Two electrons in a harmonic trap with a barrier, in one dimension

Two electrons (ħ = m = 1) move in the continuum on the whole line, in the potential v(x) = 0.25x² + 5 exp(−(x − 0.25)²/0.25). They have the softened Coulomb repulsion w(r) = 2/√(r² + 0.25). E is the lowest singlet, and E′ the lowest triplet.

Bounds, including those on orbital energies and Onsager's cost, are rounded outwards (lower ones down, upper ones up). Tabulated gaps come from the printed numbers.

Cutting the line at ±6 with Neumann conditions can only lower E, and v ≥ 9.000 outside. With one or two electrons out there, their repulsion dropped and the rest bounded as below, the energy is at least 1.047 + 9.000 = 10.047 or 2 × 9.000 = 18.000. So a lower bound for |x| < 6 holds on the whole line, up to 10.047.

Inside the cuts, orbitals 1 to 5 have energies of at least 1.047, 1.422, 2.392, 2.915, 3.704. Dropping w gives E ≥ 2 × 1.047 = 2.094.

Onsager: w is positive definite, so the two electrons with countercharges 0.8 and 0.6 at −1.5 and 1.75 have energy ≥ 0, self-terms included. In place of their repulsion, v gains 0.8w(|x + 1.5|) + 0.6w(|x − 1.75|), at a cost of ½(2 + 0.8² + 0.6²)w(0) + 0.48w(3.25) ≤ 6.292. The new levels inside the cuts give E ≥ 2 × 3.600 − 6.292 = 0.908, worse than dropping w.

A preliminary trial state gives E ≤ 3.16. Bazley's inequality w ≥ P[P(w + c)⁻¹P]⁻¹P − c holds for any projection P and shift c > 0. If P keeps the orbital products with energy under the cutoff 3.16 + c, all others stay at or above 3.16, and a finite matrix gives the bound. For the orbitals (1,1) alone, ⟨w⟩ ≈ 2.621 would become 1/0.3594 − 0.5 ≈ 2.282 at c = 0.5. The cutoff 3.66 keeps (1,1), (1,2), (1,3) and (2,2), where 1/(w + 0.5) ≈ [[0.359, −0.055, 0.039, −0.008], [−0.055, 0.829, −0.042, 0.065], [0.039, −0.042, 0.398, −0.008], [−0.008, 0.065, −0.008, 0.356]]. From unrounded entries and orbital energies, H becomes [[4.431, 0.172, −0.256, 0.026], [0.172, 3.210, 0.108, −0.221], [−0.256, 0.108, 5.486, 0.028], [0.026, −0.221, 0.028, 5.196]], which gives 3.152. The final trial state's main configurations in the first eight orbitals have these uncertified weights.
orbitals | energy | in that matrix's lowest state | in the final trial state
(1,2) | 1.047 + 1.422 = 2.469 | 0.9625 | 0.9472
(1,1) | 2 × 1.047 = 2.094 | 0.0216 | 0.0217
(2,2) | 2 × 1.422 = 2.844 | 0.0119 | 0.0115
(2,3) | 1.422 + 2.392 = 3.814 | left out | 0.0091
(1,4) | 1.047 + 2.915 = 3.962 | left out | 0.0063
(1,3) | 1.047 + 2.392 = 3.439 | 0.0040 | 0.0037
(2,5) | 1.422 + 3.704 = 5.126 | left out | 0.0002
all others | – | under 0.0005 | 0.0003

Rayleigh–Ritz with walls at ±6 gives upper bounds, and gaps are relative to w's effect, 1.06.
c | cutoff | Neumann states | lower | upper | gap | time
0.5 | 3.66 | 4 | 3.152 | 3.187 | 3.3% | 30 ms
2 | 5.16 | 10 | 3.1585 | 3.1599 | 0.13% | 30 ms
5 | 8.16 | 30 | 3.158811 | 3.158848 | 0.0035% | 40 ms
10 | 13.16 | 80 | 3.1588194 | 3.1588233 | 0.00037% | 70 ms
At the fixed cutoff 8.16, c = 0.25 gives 3.158704, c = 2.5 gives 3.158790, c = 5 gives 3.158811 and c = 5.5 gives only the omitted states' 8.16 − 5.5 = 2.66. Altogether 3.1588194 ≤ E ≤ 3.1588233. Even without w, the enclosures of the orbital energies would leave a gap of 1.6×10⁻⁶.

The same method encloses the other state.
state | bound without w (inside the cuts) | main orbitals and weight | lower | upper | minus E
lowest triplet | 2.469 | (1,2), 98% | 3.1598561 | 3.1598626 | [0.0010328, 0.0010432]

Other repulsions give:
w | E | E′ − E
0.2/√(r² + 0.25) | [2.35086, 2.35088] | [0.19065, 0.19068]
0.5/√(r² + 0.25) | [2.62897, 2.62898] | [0.01879, 0.01881]
1/√(r² + 0.25) | [2.81787, 2.81788] | [0.00395, 0.00397]
3/√(r² + 0.25) | [3.48562, 3.48563] | [0.00037, 0.00039]